The cost of spin 39/2 in Ce¹⁹⁺

In atomic units and in the continuum, 39 electrons around a fixed charge 58 have H = Σ (pᵢ²/2 − 58/rᵢ) + Σ 1/rᵢⱼ, with 741 pairs. E is the lowest energy, and E′ the lowest with 39 spins up and 0 down (total spin 39/2). Bound Δ = E′ − E.

Final and intermediate bounds are rounded outwards (lower ones down, upper ones up), with their coefficients rounded in the safe direction. Percentages come from the printed numbers.

1. Bare shells. Each spin has n² places at −1682/n². Freely filled, the shells hold 2, 8, 18, 11. At spin 39/2 they hold 1, 4, 9, 16, 9 up. Without repulsion,
E ≥ −1682·(2 + 8/4 + 18/9 + 11/16) = −89987/8 ≥ −11249,
E′ ≥ −1682·(1 + 4/4 + 9/9 + 16/16 + 9/25) ≥ −7334.

2. Screened shells. Let v = δ/(e^(δr) − 1). Lowering the centrifugal 1/r² to v² + δv makes −58v solvable (Eckart), with levels −(58/n − nδ/2)²/2 for all ℓ < n. Once n²δ ≥ 116 a level counts as 0, which is higher. The two fillings give at least
S = −(58 − δ/2)² − 4(29 − δ)² − 9(58/3 − 3δ/2)² = −10092 + 812δ − 49δ²/2, if δ ≥ 29/4, which unbinds n = 4 and leaves 11 of the 39 at zero energy;
S′ = −(1/2)(58 − δ/2)² − 2(29 − δ)² − (9/2)(58/3 − 3δ/2)² − 8(29/2 − 2δ)² = −6728 + 870δ − 177δ²/4, if δ ≥ 4.64, which unbinds n = 5 and leaves 9 of the 39 at zero energy.
A cloud with potential Q(1/r − v) turns p²/2 − 58/r into Q/58 of the screened operator plus 1 − Q/58 of the bare one, and each is filled separately.

3. Onsager's inequality. The kernel (1 − e^(−μr))/r < 1/r is positive definite, and completing its square about a potential u(r)/r with u(0) = 0 gives Σ 1/rᵢⱼ ≥ Σ u(rᵢ)/rᵢ − ½∫(u′² + u″²/μ²)dr − 39μ/2. For u = Q(1 − rv) the integral term is Q²(δ + δ³/(5μ²))(15 − π²)/36, and (15 − π²)/36 < 1/7. Here and below, the rows show each energy's best Q from a scan of integers, and one other.
Q = 39, μ = 1.6δ: E ≥ (39/58)S − (19/58)·11249 − (1521/7 + 1521/(35·1.6²) + 39·1.6/2)δ ≥ −10472 + 280.5δ − 16.48δ², at least −9279 for δ = 8.5.
Q = 44, μ = 1.8δ: E ≥ (22/29)S − (7/29)·11249 − (1936/7 + 1936/(35·1.8²) + 39·1.8/2)δ ≥ −10372 + 287.2δ − 18.59δ², at least −9263 for δ = 7.7.
Q = 39, μ = 1.6δ: E′ ≥ (39/58)S′ − (19/58)·7334 − (1521/7 + 1521/(35·1.6²) + 39·1.6/2)δ ≥ −6927 + 319.5δ − 29.76δ², at least −6070 for δ = 5.4.
Q = 44, μ = 1.8δ: E′ ≥ (22/29)S′ − (7/29)·7334 − (1936/7 + 1936/(35·1.8²) + 39·1.8/2)δ ≥ −6875 + 331.2δ − 33.57δ², at least −6059 for δ = 4.9.

4. Trial states. For this bound, take the fillings 1s² 2p⁶ 2s² 3d¹⁰ 3s² 3p⁶ 4f¹¹ and 1s¹ 2p³ 2s¹ 3d⁵ 3s¹ 3p³ 4f⁷ 4s¹ 4p³ 4d⁵ 5g⁹, which needn't be the atom's own. Average over determinants and drop exchange. By Newton's theorem each pair repels by at most ⟨1/r⟩ of its later member, so each subshell sees a point charge Z* and can be hydrogenic. Within a nodeless one there is a further factor 1 − C(4n, 2n)/16ⁿ, at most 5/8 for 1s, 0.73 for 2p, 0.78 for 3d, 0.81 for 4f and 0.83 for 5g. Some combination of hydrogenic 3d and 4d is orthogonal to the 3d already chosen, and serves as 4d with energy at most −Z*²/32; likewise for 2s, 3s, 3p, 4s and 4p.
1s²: Z* = 58 − 5/16 = 57.6875, energy −2·57.6875²/2 ≤ −3327
2p⁶: Z* = 58 − 2 − 2.5·0.73 = 54.175, energy −6·54.175²/8 ≤ −2201
2s²: Z* = 58 − 8 − 0.5 = 49.5, energy −2·49.5²/8 ≤ −612
3d¹⁰: Z* = 58 − 10 − 4.5·0.78 = 44.49, energy −10·44.49²/18 ≤ −1099
3s²: Z* = 58 − 20 − 0.5 = 37.5, energy −2·37.5²/18 ≤ −156
3p⁶: Z* = 58 − 22 − 2.5 = 33.5, energy −6·33.5²/18 ≤ −374
4f¹¹: Z* = 58 − 28 − 5·0.81 = 25.95, energy −11·25.95²/32 ≤ −231
The sum gives E ≤ −8000.
1s¹ (1↑, 0↓): Z* = 58, energy −58²/2 = −1682
2p³ (3↑, 0↓): Z* = 58 − 1 − 0.73 = 56.27, energy −3·56.27²/8 ≤ −1187
2s¹ (1↑, 0↓): Z* = 58 − 4 = 54, energy −54²/8 ≤ −364
3d⁵ (5↑, 0↓): Z* = 58 − 5 − 2·0.78 = 51.44, energy −5·51.44²/18 ≤ −735
3s¹ (1↑, 0↓): Z* = 58 − 10 = 48, energy −48²/18 = −128
3p³ (3↑, 0↓): Z* = 58 − 11 − 1 = 46, energy −3·46²/18 ≤ −352
4f⁷ (7↑, 0↓): Z* = 58 − 14 − 3·0.81 = 41.57, energy −7·41.57²/32 ≤ −378
4s¹ (1↑, 0↓): Z* = 58 − 21 = 37, energy −37²/32 ≤ −42
4p³ (3↑, 0↓): Z* = 58 − 22 − 1 = 35, energy −3·35²/32 ≤ −114
4d⁵ (5↑, 0↓): Z* = 58 − 25 − 2 = 31, energy −5·31²/32 ≤ −150
5g⁹ (9↑, 0↓): Z* = 58 − 30 − 4·0.83 = 24.68, energy −9·24.68²/50 ≤ −109
The sum gives E′ ≤ −5241.

Result: Δ ≥ 8000 − 6059 = 1941 and Δ ≤ 9263 − 5241 = 4022. So the ground state of Ce¹⁹⁺ has spin at most 37/2. The bare shells already prove this, with Δ ≥ 666. The interval from 1941 to 4022 is 53.2% as wide as the bare value of Δ, which step 1 puts at 11249 − 7334 = 3915. A numerical mean field gives −8424 and −5551, so Δ ≈ 2873 (uncertified).

Second case. The cost of spin 37/2 in Dy²⁷⁺. 39 electrons around a fixed charge 66 have H = Σ (pᵢ²/2 − 66/rᵢ) + Σ 1/rᵢⱼ, with 741 pairs. E is the lowest energy, and E′ the lowest with 38 spins up and 1 down (total spin at least 37/2).

1. Bare shells. Each spin has n² places at −2178/n². Freely filled, the shells hold 2, 8, 18, 11. At spin 37/2 they hold 1, 4, 9, 16, 8 up and 1 down. Without repulsion,
E ≥ −2178·(2 + 8/4 + 18/9 + 11/16) = −116523/8 ≥ −14566,
E′ ≥ −2178·(2 + 4/4 + 9/9 + 16/16 + 8/25) ≥ −11587.

2. Screened shells. The two fillings give at least
S = −(66 − δ/2)² − 4(33 − δ)² − 9(22 − 3δ/2)² = −13068 + 924δ − 49δ²/2, if δ ≥ 33/4, which unbinds n = 4 and leaves 11 of the 39 at zero energy;
S′ = −(66 − δ/2)² − 2(33 − δ)² − (9/2)(22 − 3δ/2)² − 8(33/2 − 2δ)² = −10890 + 1023δ − 355δ²/8, if δ ≥ 5.28, which unbinds n = 5 and leaves 8 of the 39 at zero energy.

3. Onsager's inequality. The kernel (1 − e^(−μr))/r < 1/r is positive definite, and completing its square about a potential u(r)/r with u(0) = 0 gives Σ 1/rᵢⱼ ≥ Σ u(rᵢ)/rᵢ − ½∫(u′² + u″²/μ²)dr − 39μ/2.
Q = 39, μ = 1.6δ: E ≥ (13/22)S − (9/22)·14566 − (1521/7 + 1521/(35·1.6²) + 39·1.6/2)δ ≥ −13681 + 280.5δ − 14.48δ², at least −12323 for δ = 9.7.
Q = 44, μ = 1.8δ: E ≥ (2/3)S − (1/3)·14566 − (1936/7 + 1936/(35·1.8²) + 39·1.8/2)δ ≥ −13568 + 287.2δ − 16.34δ², at least −12307 for δ = 8.8.
Q = 39, μ = 1.6δ: E′ ≥ (13/22)S′ − (9/22)·11587 − (1521/7 + 1521/(35·1.6²) + 39·1.6/2)δ ≥ −11176 + 339.0δ − 26.23δ², at least −10081 for δ = 6.5.
Q = 43, μ = 1.8δ: E′ ≥ (43/66)S′ − (23/66)·11587 − (1849/7 + 1849/(35·1.8²) + 39·1.8/2)δ ≥ −11133 + 350.9δ − 28.92δ², at least −10069 for δ = 6.1.

4. Trial states.
1s²: Z* = 66 − 5/16 = 65.6875, energy −2·65.6875²/2 ≤ −4314
2p⁶: Z* = 66 − 2 − 2.5·0.73 = 62.175, energy −6·62.175²/8 ≤ −2899
2s²: Z* = 66 − 8 − 0.5 = 57.5, energy −2·57.5²/8 ≤ −826
3d¹⁰: Z* = 66 − 10 − 4.5·0.78 = 52.49, energy −10·52.49²/18 ≤ −1530
3s²: Z* = 66 − 20 − 0.5 = 45.5, energy −2·45.5²/18 ≤ −230
3p⁶: Z* = 66 − 22 − 2.5 = 41.5, energy −6·41.5²/18 ≤ −574
4f¹¹: Z* = 66 − 28 − 5·0.81 = 33.95, energy −11·33.95²/32 ≤ −396
The sum gives E ≤ −10769.
1s²: Z* = 66 − 5/16 = 65.6875, energy −2·65.6875²/2 ≤ −4314
2p³ (3↑, 0↓): Z* = 66 − 2 − 0.73 = 63.27, energy −3·63.27²/8 ≤ −1501
2s¹ (1↑, 0↓): Z* = 66 − 5 = 61, energy −61²/8 ≤ −465
3d⁵ (5↑, 0↓): Z* = 66 − 6 − 2·0.78 = 58.44, energy −5·58.44²/18 ≤ −948
3s¹ (1↑, 0↓): Z* = 66 − 11 = 55, energy −55²/18 ≤ −168
3p³ (3↑, 0↓): Z* = 66 − 12 − 1 = 53, energy −3·53²/18 ≤ −468
4f⁷ (7↑, 0↓): Z* = 66 − 15 − 3·0.81 = 48.57, energy −7·48.57²/32 ≤ −516
4s¹ (1↑, 0↓): Z* = 66 − 22 = 44, energy −44²/32 ≤ −60
4p³ (3↑, 0↓): Z* = 66 − 23 − 1 = 42, energy −3·42²/32 ≤ −165
4d⁵ (5↑, 0↓): Z* = 66 − 26 − 2 = 38, energy −5·38²/32 ≤ −225
5g⁸ (8↑, 0↓): Z* = 66 − 31 − 3.5·0.83 = 32.095, energy −8·32.095²/50 ≤ −164
The sum gives E′ ≤ −8994.

Result: Δ ≥ 10769 − 10069 = 700 and Δ ≤ 12307 − 8994 = 3313. So the ground state of Dy²⁷⁺ has spin at most 35/2. The bare shells alone give Δ ≥ −818, so the proof needs the screening. The interval from 700 to 3313 is 87.7% as wide as the bare value of Δ, which step 1 puts at 14566 − 11587 = 2979. A numerical mean field gives −11293 and −9364, so Δ ≈ 1929 (uncertified).